Weighted cluster bounds for the spinless model with two repulsions on the square-octagon lattice at n = 1/2

Spinless fermions move on an infinite two-dimensional lattice with sites A, B, C and D in each cell. Each cell's bonds, with the far end's cell offset in brackets, are of three types:
  α (in squares): A–B, A–D, B–C, C–D, with t = 1, V = 3
  β (between squares): A–C(1,0), B–D(0,1), with t = 1, V = 3
  γ (farther pairs): A–C, B–D, with t = 0, V = 2.25
Each site has four bonds.

  H = Σ_bonds [−t T_ij + V q_i q_j],

with T_ij = c†_i c_j + h.c. and q_i = n_i − ½. There are n = 1/2 fermions per site, or 2 per cell, and e is the ground-state energy per site. How well do clusters of 2 to 14 sites bound e from below?

Bounds are rounded outwards (lower ones down, upper ones up). Unless stated otherwise, gaps and percentages come from the printed numbers.

Single bonds. First write H as a sum of two-site operators h.
  α, 4 per cell: h = −T_12 + 3 q_1 q_2. With N = 0 to 2 fermions the lowest levels are 0.75, −1.75 and 0.75.
  β, 2 per cell: the same h as α.
  γ, 2 per cell: h = 2.25 q_1 q_2. The levels are 0.5625, −0.5625 and 0.5625.
The minima add, so e ≥ [4 × (−1.75) + 2 × (−1.75) + 2 × (−0.5625)]/4 ≥ −2.9063.

Upper bounds come from trial states. Uncorrelated sites, filled at random, have energy 0. A Hartree–Fock state in a doubled cell (densities that differ by up to 0.75 on equivalent sites) gives e ≤ −1.1681. Separate strips holding 15/16 of the bonds, in matrix-product states of bond dimension 50, give e ≤ −1.1001. A gap is the distance from a lower bound to −1.1681, relative to the energy 1.1681 gained over the uncorrelated sites.

Anderson's clusters. Averaging a ground state over the lattice's symmetries keeps its energy and gives equivalent terms equal means. All sites are equivalent. So if a cluster operator h has the same total coefficient, for each type of term, as one cell of H, then 4e = ⟨h⟩, which is at least the lowest level λ of h over all sectors of particle number. Particle–hole symmetry makes a chemical potential unnecessary. A cluster's means refer to the lowest state of h, or to a mixture if there are several. Several clusters (I, II, …) may share h, and then their λ add. In equal sharing, each of them counts once for every symmetric copy that it has per cell. The table gives the lower bound on e when each total is shared equally, and when the shares are optimized. Sites are named by position, so B10 is site B of cell (1,0).
row | sites | shape | bonds | largest sector | equal weights | optimized | gap | seconds
(a) | A00 B00 C00; A00 B00 D01 | triangle; path | 2α 1γ; 1α 1β | 3 | −1.7287 | −1.6599 | 42% | <0.1
(b) | A00 B00 C00 D01 | triangle, one dangling site | 2α 1β 1γ | 6 | −1.3859 | −1.3859 | 19% | <0.1
(c) | A00 B00 C00 D00 D01 | four triangles, one dangling site | 4α 1β 2γ | 10 | −1.4997 | −1.3248 | 13% | <0.1
(d) | A00 B00 C00 D00 D01 C10 | four triangles, two dangling sites | 4α 2β 2γ | 20 | −1.4540 | −1.3223 | 13% | 0.1
(e) | A00 B00 C00 D00 A01 C01 D01 | five triangles | 6α 1β 3γ | 35 | −1.4068 | −1.2897 | 10% | 0.2
(f) | A01 B10 A11 B11 C11 D11 D12 | four triangles, three dangling sites | 4α 3β 2γ | 35 | −1.3097 | −1.2863 | 10% | 0.1
(g) | A00 B00 C00 D00 A01 B01 C01 D01 | eight triangles | 8α 1β 4γ | 70 | −1.4819 | −1.2863 | 10% | 0.1
(h) | A01 B10 A11 B11 C11 D11 D12 C21 | four triangles, four dangling sites | 4α 4β 2γ | 70 | −1.2836 | −1.2836 | 9.9% | <0.1
(i) | A00 B00 C00 D00 A01 B01 C01 D01 C10 | eight triangles, one dangling site | 8α 2β 4γ | 126 | −1.4497 | −1.2638 | 8.2% | 0.6
(j) | A01 B01 B10 A11 B11 C11 D11 D12 C21 | four triangles, five dangling sites | 5α 4β 2γ | 126 | −1.3844 | −1.2669 | 8.5% | 0.3
(k) | A00 B00 C00 D00 A01 B01 C01 D01 C10 C11 | eight triangles, two dangling sites | 8α 3β 4γ | 252 | −1.4284 | −1.2602 | 7.9% | 0.5
(l) | A00 B00 C00 D00 A01 B01 C01 D01 A10 B10 C10 D10 | twelve triangles | 12α 2β 6γ | 924 | −1.4460 | −1.2427 | 6.4% | 1
(m) | A00 A01 A10 B10 C10 D10 A11 B11 C11 D11 C20 C21 | eight triangles, four dangling sites | 8α 5β 4γ | 924 | −1.2744 | −1.2325 | 5.5% | 0.8
(n) | A00 B00 C00 D00 A01 B01 C01 D01 A10 B10 C10 D10 C11 D11 | twelve triangles, 8-ring | 13α 4β 6γ | 3432 | −1.3845 | −1.2336 | 5.6% | 7
(o) | A01 A02 B10 A11 B11 C11 D11 A12 B12 C12 D12 D13 C21 C22 | eight triangles, six dangling sites | 8α 7β 4γ | 3432 | −1.2640 | −1.2288 | 5.2% | 3
With equal weights (c), (d), (e), (g), (i), (j), (k), (l) and (n) each lose to some smaller cluster. Optimized, (k) with 10 sites beats every equal-weight row. At equal size, optimized (f) beats (e), (h) beats (g), (m) beats (l) and (o) beats (n) despite having fewer bonds.

Number the sites as listed, from 1. Row (a) has bonds α 12 23, γ 13 in I and α 12, β 23 in II. Its optimized weights round to
  h on I = −0.84(T_12 + T_23)/2 + 10.26(q_1 q_2 + q_2 q_3)/2 + 4.5 q_1 q_3.
  h on II = −3.16 T_12 − 2 T_23 + 1.74 q_1 q_2 + 6 q_2 q_3.
With 0, 1, 2, … fermions the lowest levels are about 3.69, −1.897, −1.897, 3.69 on I; 1.93, −4.742, −4.742, 1.93 on II. The proved minima give e ≥ [−1.8970 − 4.7423]/4 ≥ −1.6599.

Row (c) has bonds α 12 14 23 34, β 25, γ 13 24. Its optimized weights round to
  h = −3.63(T_12 + T_23)/2 − 0.37(T_14 + T_34)/2 − 2 T_25 + 11.02(q_1 q_2 + q_2 q_3)/2 + 0.98(q_1 q_4 + q_3 q_4)/2 + 6 q_2 q_5 + 2.69 q_1 q_3 + 1.81 q_2 q_4.
The levels are about 5.62, −5.298, −5.299, −5.299, −5.298, 5.62. The proved minimum gives e ≥ −5.2990/4 ≥ −1.3248.

Row (d) has bonds α 12 14 23 34, β 16 25, γ 13 24. Its optimized weights round to
  h = −1.8 T_12 − 2(T_14 + T_23)/2 − 0.2 T_34 − 2(T_16 + T_25)/2 + 6.01 q_1 q_2 + 5.99(q_1 q_4 + q_2 q_3)/2 + 6(q_1 q_6 + q_2 q_5)/2 + 4.5(q_1 q_3 + q_2 q_4)/2.
The levels are about 5.62, −3.59, −5.289, −5.289, −5.289, −3.59, 5.62. The proved minimum gives e ≥ −5.2890/4 ≥ −1.3223.

Row (i) has bonds α 12 14 23 34 56 58 67 78, β 19 28, γ 13 24 57 68. In its certificate, h is the sum over rows of the coefficient times the average of the operators.
operators | equal share | mean at equal shares (uncertified) | optimized coefficient, rounded
T_ij on α bonds, total −4:
  T_12 | 1/8 | 0.12 | −1.06
  T_14 | 1/8 | 0.17 | −0.51
  T_23 | 1/8 | 0.20 | −0.57
  T_34 | 1/8 | 0.94 | −0.16
  T_56, T_67 | 1/4 | 0.66 | −0.29
  T_58, T_78 | 1/4 | 0.19 | −1.41
T_ij on β bonds, total −2:
  T_19 | 1/2 | 0.95 | −0.4
  T_28 | 1/2 | 0.84 | −1.6
q_i q_j on α bonds, total 12:
  q_1 q_2 | 1/8 | −0.06 | 3.65
  q_1 q_4 | 1/8 | −0.04 | 1.23
  q_2 q_3 | 1/8 | −0.05 | 2
  q_3 q_4 | 1/8 | −0.23 | 0.42
  q_5 q_6, q_6 q_7 | 1/4 | −0.15 | 0.2
  q_5 q_8, q_7 q_8 | 1/4 | −0.07 | 4.5
q_i q_j on β bonds, total 6:
  q_1 q_9 | 1/2 | −0.24 | 1.6
  q_2 q_8 | 1/2 | −0.22 | 4.4
q_i q_j on γ bonds, total 4.5:
  q_1 q_3 | 1/4 | 0.03 | 1.82
  q_2 q_4 | 1/4 | 0.03 | 1.16
  q_5 q_7 | 1/4 | 0.05 | 0.92
  q_6 q_8 | 1/4 | 0.04 | 0.6
The levels are about 5.62, −1.56, −4.68, −5.055, −5.055, −5.055, −5.055, −4.68, −1.56, 5.62. The proved minimum gives e ≥ −5.0551/4 ≥ −1.2638. Equal weights let ⟨T_34⟩ exceed ⟨T_12⟩ by 0.82, and the optimum brings both to about 0.40.

Reweighting (i) gains 0.1859, or 66% of its gap at equal weights. By the unrounded bounds of separate runs, reweighting only T_ij gives 70% of that gain and only q_i q_j gives 60%.

The gap 0.0957 of (i) splits among the terms of H by the difference of their uncertified means:
term | coefficient per site | mean in the bound | in the best trial state | part of the gap
T_ij on α bonds | −1 | 0.400 | 0.350 | 0.050
T_ij on β bonds | −0.5 | 0.598 | 0.390 | 0.104
q_i q_j on α bonds | 3 | −0.122 | −0.170 | −0.144
q_i q_j on β bonds | 1.5 | −0.1771 | −0.1770 | 0.0002
q_i q_j on γ bonds | 1.125 | 0.058 | 0.134 | 0.086

Result: −1.2288 ≤ e ≤ −1.1681, a gap of 5.2%. The lower bound comes from row (o), by a separate certificate that is not shown.